Second-order bounds on the spin population of C10 in the fluorenone radical anion

The fluorenone radical anion, C₁₃H₈O⁻, has the SMILES O=C1c2ccccc2-c2ccccc12 when neutral, whose order numbers its heavy atoms. It is held planar, with these (y, z) in Å and their images under y → −y: O1 (0, −3.09), C2 (0, −1.83), C3 (−1.16, −0.93), C4 (−2.53, −1.23), C5 (−3.46, −0.20), C6 (−3.04, 1.15), C7 (−1.67, 1.47), C8 (−0.73, 0.44). Hydrogens lie on the outer bisectors, with C–H = 1.09 Å. Ĥ is the Coulomb Hamiltonian of 15 π electrons (80 more are frozen) in 10 orbitals: π₁² π₂² π₃² π₄² π₅² π₆² π₇² π₈¹ of Hartree–Fock (ROHF) in 6-31G, and the lowest 2 of the 6 virtual π combinations closest to the STO-3G space. Its rounded integrals define a finite-basis problem, not the continuum one. Energies are in Eh, with totals counted from E(ROHF) = −571.604 Eh. The spin-averaged Fock levels are π₁ −0.403 (13% each on C8 and C9), π₂ −0.343, π₃ −0.315 (36% on O1), π₄ −0.241 (17% each on C12 and C5), π₅ −0.193, π₆ −0.187 (17% on O1), π₇ −0.136, π₈ 0.103 (31% on O1), π₉ 0.336 (16% each on C10 and C7) and π₁₀ 0.368. Percentages are uncertified weights of orbitals on atoms and, below, of vectors in excitations i → a of the ROHF determinant (only the largest are listed).

ψ is the lowest of 1660 ²B₁ states (in C₂v), and A is the spin population of C10, n↑ − n↓ on that atom for the largest S_z, averaged over its C₂v images. Operators are projected on these states. Atomic orbitals are the valence STO-3G functions, projected on all valence π orbitals, inactive ones included, and Löwdin-orthogonalized. Enclose ⟨A⟩ in ψ with a width quadratic in the error of the trial states φ: Ritz vectors in the Hartree–Fock determinant's Krylov spaces. A sharp floor under the second level may be used. Bounds are rounded outwards. Widths are taken from the printed bounds; other table entries, intermediate steps and diagnostics use unrounded values.

As exceptions, shares of the width and ratios quoted in the text come from the printed numbers. The bound s on the sine of φ's angle to ψ is rounded up.

The one-electron matrix of n↑ has the rounded eigenvalues 0 (×8), 0.38, 0.39. Filling the unrounded ones from either end with 8 up spins and 7 down spins gives A₋ = −0.78 ≤ A ≤ A₊ = 0.78. The second ²B₁ level (81% π₈ → π₉), rounded down, is β = 0.126. A verified Cholesky factorization of Ĥ − β plus a rank-one term proves that only ψ lies below it (this step needs the whole matrix, and is not timed below). Let E and a be the means in φ, r = (Ĥ − E)φ, σ = ‖r‖ and f = (A − a)φ. By Temple and Eckart, the sine of φ's angle to ψ is at most s = σ/√(σ² + (β − E)²).

For x ⊥ φ, subtracting [Ĥ, |x⟩⟨φ| − |φ⟩⟨x|] from A leaves ⟨A⟩ unchanged since ψ is an eigenstate (the hypervirial theorem). In φ, the mean becomes a′ = a − 2⟨r, x⟩ and the spread ρ = ‖f − Kx‖, where K is Ĥ − E projected off φ. Splitting ψ along and across φ then puts ⟨A⟩ between a′ ∓ 2sρ + s²(A∓ − a′ ∓ 2σ‖x‖), and solving Kx ≈ f removes the term linear in s.

Krylov 6 has E = −0.0297 and σ = 0.003760, so s = 0.003760/√(0.003760² + 0.1557²) ≈ 0.0242. It has a = −0.009621, ‖f‖ = 0.2123 and ⟨r, f⟩ = 2.26×10⁻⁵. On f, K has mean 0.36504 and root mean square 0.37872, so the best multiple is x = (0.36504/0.37872²) f = 2.55 f, with ρ = 0.2123×√(1 − (0.36504/0.37872)²) ≈ 0.0565. With x minimizing ρ among m vectors f, Kf, …:
m | ms | ρ | ‖x‖ | a′ | 2sρ | lower | upper
0 | – | 0.212 | 0 | −0.009621 | 0.0103 | −0.021 | 0.002
1 | 5 | 0.0565 | 0.540 | −0.009736 | 0.00273 | −0.0130 | −0.0065
2 | 15 | 0.0265 | 0.604 | −0.009701 | 0.00128 | −0.0115 | −0.0079
4 | 23 | 0.0118 | 0.634 | −0.009581 | 0.000571 | −0.0107 | −0.0085
8 | 33 | 0.00164 | 0.652 | −0.009398 | 7.91×10⁻⁵ | −0.0100 | −0.0088
16 | 51 | 2.89×10⁻⁵ | 0.653 | −0.009386 | 1.40×10⁻⁶ | −0.00984 | −0.00892

At m = 16 the bounds are −0.009386 − 1.40×10⁻⁶ − 0.000583×(0.771 + 0.0049) and −0.009386 + 1.40×10⁻⁶ + 0.000583×(0.789 + 0.0049). The two terms in ρ are then 0.30% of the width, against 90% at m = 0. The last x is 32% π₆ → π₉, 24% π₅ → π₁₀ and 8.3% π₃ → π₉, and its largest contributions to a′ − a are 0.00049 (π₈ → π₉), −0.00014 (π₄ → π₉) and −0.00011 (π₅ → π₁₀).

Diagonalization gives −0.0093663, from which these errors are counted. Each row uses the first m within 15% of its best width, and the last column divides its width by 0.01000, the distance from ROHF's 0.00063 to the uncertified true −0.00937 (A₋ or A₊ marks a bound no better than that):
φ | dimension | σ | s | error of a | of the last a′ | width at m = 0 | m used | lower | upper | relative width
ROHF | 1 | 0.157 | 0.781 | 0.010 | −0.0018 | 1.6 | 2 | −0.7 | 0.7 | 140
Krylov 2 | 2 | 0.0513 | 0.319 | 0.0049 | −0.00042 | 0.44 | 4 | −0.11 | 0.09 | 20
Krylov 4 | 4 | 0.00991 | 0.0636 | 0.0011 | −7.7×10⁻⁵ | 0.062 | 8 | −0.0129 | −0.0059 | 0.70
Krylov 6 | 6 | 0.00376 | 0.0242 | −0.00025 | −1.9×10⁻⁵ | 0.023 | 16 | −0.00984 | −0.00892 | 0.092
Krylov 8 | 8 | 0.00204 | 0.0132 | −0.00060 | −3.9×10⁻⁶ | 0.012 | 16 | −0.00951 | −0.00923 | 0.028
Krylov 12 | 12 | 0.000295 | 0.00190 | −0.00011 | −6.0×10⁻⁸ | 0.0017 | 16 | −0.0093693 | −0.0093634 | 0.00059

From Krylov 2 to Krylov 12, s falls 170-fold, the plain width 260-fold and the corrected one 34000-fold. The ROHF value, 0.00062548, is first excluded by Krylov 4, and Krylov 12 proves that correlation in this space lowers ⟨A⟩ by 0.0099888 to 0.0099948. ⟨A⟩ is negative, as Krylov 4 is the first to prove, which no single ROHF determinant can reproduce. Of the uncertified shift, −0.0100, changes of spin occupation (chiefly π₄ +0.002, π₅ +0.003, π₈ −0.015, π₉ +0.003 and π₁₀ +0.005) supply 0.0016. The other −0.0116 is off-diagonal, A_pq times the spin density matrix, with its largest terms from π₅–π₁₀ (2×0.123×(−0.0156) ≈ −0.0038), π₄–π₉ (2×0.0625×(−0.0285) ≈ −0.0036) and π₆–π₉ (2×0.122×0.0141 ≈ 0.0034).